Zero-range trimers of two identical ¹⁶⁸Er bosons and one ⁸⁷Sr atom

Two identical ¹⁶⁸Er bosons and one ⁸⁷Sr atom are at rest in the continuum, with orbital angular momentum L = 0. Units are such that ħ²/2m = 29/56 and 1. The ¹⁶⁸Er–⁸⁷Sr and ¹⁶⁸Er–¹⁶⁸Er pairs have zero-range s-wave forces, which act only while the third particle's wave number q is below Λ = 1. The scattering length is a₁ = −20, −100, −1000, ∞, 1000, 100 or 20 for the first, with a₂ = −50. Enclose the trimers' energies E = −B.

Bounds and ranges are rounded outwards (lower ends down, upper ends up), with λ and each entry of Schur's maximum rounded up. Percentage excesses come from the printed bounds.

Counting levels. Below the dimer threshold, the number of levels under −B equals the number of eigenvalues above 1 of the Skorniakov–Ter-Martirosian kernel K(q, q′) on 0 < q < Λ (Birman–Schwinger). With k = ħ²/2m, a pair ij and its spectator l have kinetic energy κp² + νq², where κ = kᵢ + kⱼ and ν = kₗ + kᵢkⱼ/κ, and d(q) is the pair's inverse scattering amplitude. Passing a particle k from a pair κ to a pair κ′ contributes w/(π sin φ) times the Legendre function Q₀(z) = artanh(1/z), where sin φ = k/√(κκ′) and w counts the exchanges:
¹⁶⁸Er–⁸⁷Sr has κ = 85/56 and ν ≈ 0.8590, so d₁(q) = √(0.5660q² + (56/85)B) − 1/a₁;
¹⁶⁸Er–¹⁶⁸Er has κ = 29/28 and ν = 141/112, so d₂(q) = √((141/116)q² + (28/29)B) − 1/a₂;
w = 1 and sin φ ≈ 0.6588 give K₁₁ ≈ 0.4831 Q₀[((85/56)q² + (85/56)q′² + B)/(2qq′)]/√(d₁(q) d₁(q′));
w = √2 and sin φ ≈ 0.4130 give K₁₂ ≈ 1.090 Q₀[((29/28)q² + (85/56)q′² + B)/((29/28)qq′)]/√(d₁(q) d₂(q′)).
K is symmetric, and its other blocks vanish. These decimals are rounded, and everything is calculated from the unrounded κ, ν and sin φ.

Scale invariance. At B = 1/a = 0 and without the cut-off, each block multiplies q^(is − 1/2) by 2w sinh(φs)/[s sin 2φ cosh(πs/2)], with q measured in units of √κ. At s = 0 these form the matrix [1.4512, 1.6008; 1.6008, 0], whose top eigenvalue is at most λ = 2.484. It falls to 1 at s₀ ∈ [1.03190, 1.03191], so when every a is infinite there is an Efimov tower, with energy ratios tending to exp(2π/s₀) ≈ 441. Since Q₀ is positive and falls as B grows, Schur's test rules out levels below −B if d(q) ≥ λq√(ν/κ) for all q < Λ. Take a₁ = ∞. The worst q is Λ, so B ≤ max of κ(λΛ√(ν/κ) + 1/a)² − νΛ², that is of 4.45 and 6.40.

Sharper tests. A trace of K² or K⁴ below 1 also excludes levels. For two-sided bounds, K is interpolated at n Gauss points on each of about 6 panels (more at shallower depths). Analyticity bounds the error in the Hilbert–Schmidt norm by a δ ∝ 3⁻ⁿ, and no eigenvalue moves by more. For the lowest level:
test | B ≥ | B ≤ | its excess over the best lower bound | time
Schur's test | – | 6.40 | 14518% | <0.01 s
tr K² < 1 | – | 0.0631 | 44% | 0.05 s
tr K⁴ < 1 | – | 0.045129 | 3.1% | 0.08 s
n = 7, δ ≈ 0.058 | 0.022 | 0.061 | 39% | 0.1 s
n = 10, δ ≈ 0.0022 | 0.0432 | 0.0444 | 1.4% | 0.1 s
n = 14, δ ≈ 2.7×10⁻⁵ | 0.043775 | 0.043789 | 0.016% | 0.1 s
n = 19, δ ≈ 1.1×10⁻⁷ | 0.04378218 | 0.04378234 | 0.00037% | 0.2 s
At that level K's largest eigenvalues in size are about 1.000, −0.406, 0.199, −0.073 and 0.040; all but the 1 are slack in the traces. The leading eigenvector is 71% ¹⁶⁸Er–⁸⁷Sr and 29% ¹⁶⁸Er–¹⁶⁸Er. As the depth below threshold shrinks, the three highest eigenvalues rise (uncertified; the trace runs over all, unrounded):
depth | first | second | third | tr K²
4 | 0.0561 | 0.00033 | 3.0×10⁻⁶ | 0.003680
0.4 | 0.4300 | 0.0292 | 0.00238 | 0.2172
0.04 | 1.021 | 0.2088 | 0.0433 | 1.266
0.004 | 1.447 | 0.4996 | 0.1620 | 2.746
0.0004 | 1.693 | 0.7801 | 0.3288 | 4.135
4×10⁻⁶ | 1.874 | 1.138 | 0.6481 | 6.057
4×10⁻⁸ | 1.905 | 1.288 | 0.8796 | 7.273

The spectrum, with n = 19 (14 for the last column) and up to five levels. Depths are measured from the threshold.
a₁ | threshold B | depths of the levels | any other is shallower than
−20 | 0 | [0.02699, 0.02700] | 9×10⁻¹⁰
−100 | 0 | [0.04010, 0.04011] | 9×10⁻¹⁰
−1000 | 0 | [0.04340, 0.04341]; [2.180×10⁻⁵, 2.181×10⁻⁵] | 9×10⁻¹⁰
∞ | 0 | [0.04378, 0.04379]; [3.697×10⁻⁵, 3.698×10⁻⁵]; [1.601×10⁻⁹, 1.602×10⁻⁹] | 9×10⁻¹⁰
1000 | 1.518×10⁻⁶ | [0.04415, 0.04416]; [5.303×10⁻⁵, 5.304×10⁻⁵]; [1.214×10⁻⁷, 1.215×10⁻⁷] | 9×10⁻¹⁰
100 | 0.0001518 | [0.04747, 0.04748]; [0.0001608, 0.0001609] | 2×10⁻⁸
20 | 0.003795 | [0.06087, 0.06088]; [9.250×10⁻⁵, 9.251×10⁻⁵] | 4×10⁻⁷
At a₁ = −20, −100 and −1000 the trimer is Borromean, as no pair binds.